Torsional levels of 5-vinylthiazole

Let φ be the S–C–C–C dihedral angle of 5-vinylthiazole (SMILES C=Cc1cncs1). In cm⁻¹, on 2π-periodic functions,

H = −(d/dφ)F(d/dφ) + V, F = 1.49 − 0.04 cos φ + 0.12 cos 2φ,
V = 783 − 114 cos φ − 582 cos 2φ − 154 cos 3φ + 79 cos 4φ − 12 cos 5φ.

V was fitted to MP2/def2-TZVP energies along a relaxed scan (rms error 6 cm⁻¹), and F to the inverse reduced moment of inertia; the rounded numbers define H. Let E₀ < E₁ < … be the levels whose states are even in φ. Bound the ground level E₀ and the spacings above it, and find what they prove about the shape of 5-vinylthiazole. All claims are about this model, not about experiment.

Bounds, including derived ones, the tabulated min U and any figure marked "at least", are rounded outwards (lower ones down, upper ones up). Percentages come from the printed numbers.

Between 0° and 180°, V peaks at 85° (1455.4) and 180° (560.0). The well at 0° has V = 0.000 and V″ = 2864.00, so its harmonic quantum is √(2·1.57000·2864.00) = 94.831 and its harmonic ground level 47.416. The well at 157° has V = 530.975 and V″ = 1236.64, so its harmonic quantum is √(2·1.60881·1236.64) = 63.080 and its harmonic ground level 562.515.

For any S(φ), Barta's inequality with exp S gives E₀ ≥ min U, where U = V − (FS′)′ − FS′². A cosine series S makes U a polynomial in cos φ, whose minimum is checked by Sturm's theorem.

S = 27.85 cos φ gives U ≈ 228.43 − 66.42 cos φ − 51.81 cos 2φ − 156.74 cos 3φ + 102.27 cos 4φ − 12.00 cos 5φ, with the minima 43.72 at 0° and 44.14 at 130°.

S = 28.57 cos φ + 0.32 cos 2φ gives a U with the minima 46.745 at 8° and 47.959 at 129°.

S = 30.05278 cos φ + 0.86404 cos 2φ − 0.401501 cos 3φ gives a U with the minima 46.93583 at 0°, 46.93583 at 13° and 46.93631 at 118°.

cosines in S | best min U found | distance to the upper bound 46.937817, relative to the zero-point energy 46.9 | time
1 | 43.7 | 6.9% | 90 ms
2 | 46.74 | 0.42% | 100 ms
3 | 46.9358 | 0.0043% | 200 ms
4 | 46.937815 | 4.3×10⁻⁶% | 300 ms

Excited levels need another argument. Keep cos mφ for m ≤ M. Within the omitted waves H ≥ 1.36m², and only the first 5 of them couple back, so a finite matrix bounds every level from below. That floor passes E₃ only from m ≈ √(551.8/1.36) = 20.1. The upper ends are Ritz values, and the results after this table use M = 36. Rows that would repeat the one above are left out.

M | E₀ | E₃ | time
6 | [−119, 75] | [118, 653] | 7 ms
12 | [33, 48] | [290, 552] | 10 ms
18 | [46.9343, 46.9395] | [439, 552] | 20 ms
24 | [46.937816, 46.937818] | [551.801751, 551.801752] | 20 ms
30 | [46.937816, 46.937817] | [551.801751, 551.801752] | 30 ms

In this table Barta's bound with 4 cosines is passed at M = 24. The lowest harmonic level, 47.416, is too high by at least 0.47.

With E₁ in [232.0956, 232.0957], the spacing E₁ − E₀ is 185.15 to 185.16. The same truncation works in the other sector, where the bounds are subtracted before rounding. Among sin mφ, the lowest level is 93.341 to 93.342 above E₀. E₀ is about 513.1 below the lowest peak, at 180°.

Which levels belong to the well at 157°? A Ritz vector's residual, over the certified distance to the neighbouring levels, bounds the error in any probability (Davis–Kahan), here by 2×10⁻⁶. The weights from 85° to 180°, with its symmetric images, are:

level | energy | weight
E₀ | [46.937816, 46.937817] | ≤ 0.001
E₁ | [232.0956, 232.0957] | ≤ 0.001
E₂ | [410.9948, 410.9949] | ≤ 0.001
E₃ | [551.801751, 551.801752] | ≥ 0.999

So E₃ is the first of these levels to lie mostly in that range, and it is below the well's rim, 1455.4. That conformer of 5-vinylthiazole is 504.86 to 504.87 cm⁻¹ above the ground level. Against the well at 0°, the minima alone would say 530.98, and the harmonic levels 515.10.

Gaps and ratios use the printed bounds unless stated. Intermediate decimals and uncertified values are each rounded from full precision, but the harmonic levels and the differences between wells use the printed ones.